Ground state of 17 particles with the Yukawa repulsion exp(−r)/r on an open cylinder

17 identical classical particles lie on the cylinder ρ = 1, 0 ≤ z ≤ 8 (ρ is the distance from the z axis). Each of the 136 pairs adds v = exp(−r)/r, with r the straight-line distance. Enclose the lowest energy E₀ over all configurations.

Bounds are rounded outwards (lower ones down, upper ones up). Gaps come from the printed bounds.

The tangent in r² at r = 6.01 gives v ≥ 0.0018395 − 3.9624×10⁻⁵r² (rounded outwards). All points lie in a ball of squared radius 17, so Σ_pairs r² ≤ 4913, and E₀ ≥ 0.05. A regular 17-gon at ρ = 1 has the distances 0.367, 0.722, 1.053, 1.347, 1.596, 1.79, 1.924, 1.991. Unrounded, they give v = 1.884, 0.6721, 0.3314, 0.1929, 0.1270, 0.09323, 0.07594, 0.06854, so E₀ ≤ 58.6.

The best of 600 numerical descents (point group Cs), with its particles grouped by place on the meridian, and with distances and energies from the unrounded positions:
particles | ρ | z | azimuths φ (°) | nearest r | Σv within
3 | 1 | 0 | 81 190 316 | 1.63 to 1.78 | 0.3108
2 | 1 | 1.53 | 27 245 | 1.766 | 0.0801
1 | 1 | 2.209 | 136 | 1.766 | 0
1 | 1 | 2.963 | 316 | 1.843 | 0
2 | 1 | 3.84 | 66 205 | 1.861 | 0.0817
1 | 1 | 4.877 | 316 | 1.819 | 0
1 | 1 | 5.441 | 136 | 1.729 | 0
2 | 1 | 6.193 | 33 238 | 1.729 | 0.0725
4 | 1 | 8 | 0 92 180 271 | 1.395 | 0.8236
Pairs between rows add 2.9554. The total, verified and rounded up, gives E₀ ≤ 4.325.

Let K(x, x′) = Σ_m K_m(s, s′) cos m(φ − φ′), s being the place on the meridian. If each K_m is a positive semidefinite form in a few functions of s, then Σ_ij K, with i = j included, is a sum of squares. Subtracting it and sharing the one-body terms among the pairs gives E₀ ≥ 136 min [v − 2K(x, x′) + W(x) + W(x′)] with W = −K(x, x)/16. With functions adapted to the trial configuration above, a semidefinite program picks K at sampled positions, and the minimum is then bounded rigorously on small cells that cover all positions. Its dual, the relaxed optimum, is a pair distribution that no configuration need have. The table gives its (uncertified) particle count and mean z in zones cut midway between the rows above, omitting zones with under 0.01 and merging neighbours whose means nearly coincide. Gaps are relative to 17a|v′(a)| = 4.76, with a = 1.73 the median nearest distance.
functions for m = 0, 1, … | relaxed optimum | lower bound | gap | seconds
5 3 | 3.83 at ≈0, 1.17 at 1.02, 1.56 at 2.28, 1.3 at 2.92, 1.33 at 3.98, 0.6 at 4.95, 1.76 at 5.42, 0.87 at 6.23, 4.58 at 7.85 | 2.76 | 33% | 5.8
7 5 2 | 3.94 at 0.03, 1.02 at 1.59, 1.57 at 2.18, 0.84 at 3.03, 1.64 at 3.85, 1.25 at 4.59, 0.88 at 5.42, 2 at 6.27, 3.86 at 7.97 | 3.714 | 13% | 7.5
10 8 6 2 | 3.56 at ≈0, 1.97 at 1.63, 0.68 at 2.44, 1.27 at 2.88, 2 at 3.99, 0.8 at 4.95, 1.12 at 5.42, 2.05 at 6.37, 3.55 at 8 | 4.175 | 3.2% | 8.4
13 11 10 8 5 | 3.48 at ≈0, 2.68 at 1.79, 1.49 at 3.09, 1.53 at 3.95, 1.53 at 4.83, 0.23 at 5.42, 2.57 at 6.23, 3.49 at 8 | 4.250 | 1.6% | 12
13 12 12 12 11 9 5 | 3.5 at ≈0, 2.03 at 1.71, 0.74 at 2.19, 1.28 at 3.07, 1.77 at 3.97, 1.35 at 4.87, 0.43 at 5.61, 2.4 at 6.25, 3.5 at 8 | 4.260 | 1.4% | 21

A harmonic costs nothing on a thin ring where its own sum vanishes. On the trial's largest row, the unrounded angles give Σ_ij cos m(φ − φ′) = 1×10⁻⁵, 0.01, 0.0001, 15.95, 0.0002, 0.11 for m = 1 to 6. Of the best kernel's gap of 0.065 (with shares from unrounded values), 63% is the trial's Σ_ij K, led by m = 0 (54%) and m = 2 (4%). Passing from sampled positions to whole cells loses 8%, and the rest is pairs above the minimum.

The number n of particles with 1.75 < z < 6.25 is 8 in the trial and 7.09 in the best kernel's relaxed optimum. Adding up the table's zones by their means would give 7.97, but the cut runs through a zone. Once n is fixed, pairs with two, one or no particles there can have separate minima. For n = 8 a new kernel gives 28 × 0.031341 + 72 × 0.031323 + 36 × 0.03133 ≥ 4.260. One more kernel is made for n = 0 to 7 together and one for n = 9 to 17 together (48 s in all), and each n takes the best bound from any kernel, the earlier ones included:
n | E, at least
0 to 4 | 4.261
5 to 10 | 4.260
11 to 12 | 4.261
13 to 14 | 4.262
15 | 4.263
16 to 17 | 4.264
No value of n is ruled out. In all, 4.260 ≤ E₀ ≤ 4.325, a gap of 1.4% against the tangent's 90%.